7 repelling beads joined by 10 springs

Classical beads a to g move in three dimensions. Each of the springs ab, ad, bc, cd, cf, cg, de, df, ef, eg has the energy r²/2, and each of the 21 pairs of beads adds 1/r, r being their distance. Springs can cross. Enclose the lowest energy E₀.

Bounds are rounded outwards (lower ones down, upper ones up), the best c down, and energies in other dimensions up. Gaps come from the printed bounds.

For any w > 0, 1/r ≥ m(w) − wr²/2 with m = (3/2)w^(1/3), and equality at w = 1/r³. Giving each pair a weight w leaves Σ m(w) plus a quadratic form in the positions, with the matrix Ω = L − L(w), where L is the springs' graph Laplacian and L(w) that of the weights. So Ω ⪰ 0 proves E₀ ≥ Σ m(w).

Equal weights. The degrees are 2, 2, 4, 4, 3, 3, 2, and det(λ − L) = λ(λ⁶ − 20λ⁵ + 159λ⁴ − 640λ³ + 1367λ² − 1456λ + 595). Its lowest nonzero root, 1.07, must cover the eigenvalue 7w of L(w), so w = 0.1528 (rounded down) and E₀ ≥ 16.84.

Paths. There are 10, 9, 2 pairs at graph distances D = 1, 2, 3. Try w = c/D³. By Cauchy–Schwarz a pair's r² is at most D times the sum of r² along a shortest path, so it loads each spring there by c/D², shared equally among such paths. The eight heaviest loads, divided by c, are
bc: 1 + 3/4 + (13/12)/9 = 1.8704
ad: 1 + 3/4 + (11/12)/9 = 1.8519
cg: 1 + (7/3)/4 + (11/12)/9 = 1.6852
de: 1 + (11/6)/4 + (5/6)/9 = 1.5509
cd: 1 + (11/6)/4 + (7/12)/9 = 1.5231
cf: 1 + (11/6)/4 + (1/4)/9 = 1.4861
eg: 1 + (4/3)/4 + (7/12)/9 = 1.3981
ab: 1 + 1/4 + (7/12)/9 = 1.3148
Loads up to 1 keep Ω ⪰ 0, so c ≈ 0.535. The unrounded c gives m ≈ 1.2174, 0.6087, 0.4058 and E₀ ≥ 18.46. Testing Ω directly allows c = 0.6477, for 19.68.

Free weights. E is convex in the Gram matrix of the beads, so its minimum in 6 dimensions is easy to find, and its unrounded distances give the best w, here rounded down.
pairs | D | r | w | m
ab | 1 | 1.120 | 0.711 | 1.33880
ad | 1 | 1.303 | 0.451 | 1.15031
bc | 1 | 1.314 | 0.44 | 1.14089
cd | 1 | 1.111 | 0.729 | 1.35000
cf | 1 | 1.189 | 0.595 | 1.26162
cg | 1 | 1.276 | 0.481 | 1.17528
de | 1 | 1.239 | 0.526 | 1.21084
df | 1 | 1.031 | 0.912 | 1.45464
ef | 1 | 1.043 | 0.882 | 1.43851
eg | 1 | 1.158 | 0.643 | 1.29468
ac | 2 | 1.735 | 0.191 | 0.86384
ae | 2 | 2.508 | 0.0634 | 0.59812
af | 2 | 2.170 | 0.0979 | 0.69133
bd | 2 | 1.704 | 0.202 | 0.88012
bf | 2 | 2.238 | 0.0891 | 0.66996
bg | 2 | 2.479 | 0.0656 | 0.60496
ce | 2 | 1.487 | 0.304 | 1.00859
dg | 2 | 1.840 | 0.16 | 0.81433
fg | 2 | 1.635 | 0.228 | 0.91637
ag | 3 | 2.811 | 0.045 | 0.53353
be | 3 | 2.640 | 0.0543 | 0.56801
Ω has the diagonal 0.441, 0.438, 1.26, 1.02, 0.527, 0.196, 0.377, and exact elimination finds only the positive pivots 0.441, 0.248, 0.417, 0.006, 0.005, 0.002. So E₀ ≥ 20.9647. Weights of 14 digits (<0.01 s) give 20.971911, and with the best of 150 descents in 3D,
20.971911 ≤ E₀ ≤ 20.971912.

Relative to the upper bound, the gap is 20% with equal weights, 12% with paths, 6.2% with the best c and under 0.0001% with free weights. The relaxed optimum spans 3 dimensions (numerically), with Σx² = 6.54, 2.10, 0.682 along its principal axes. The best energies found in 1D (24.1773) and in 2D (21.1951) obey the same bound.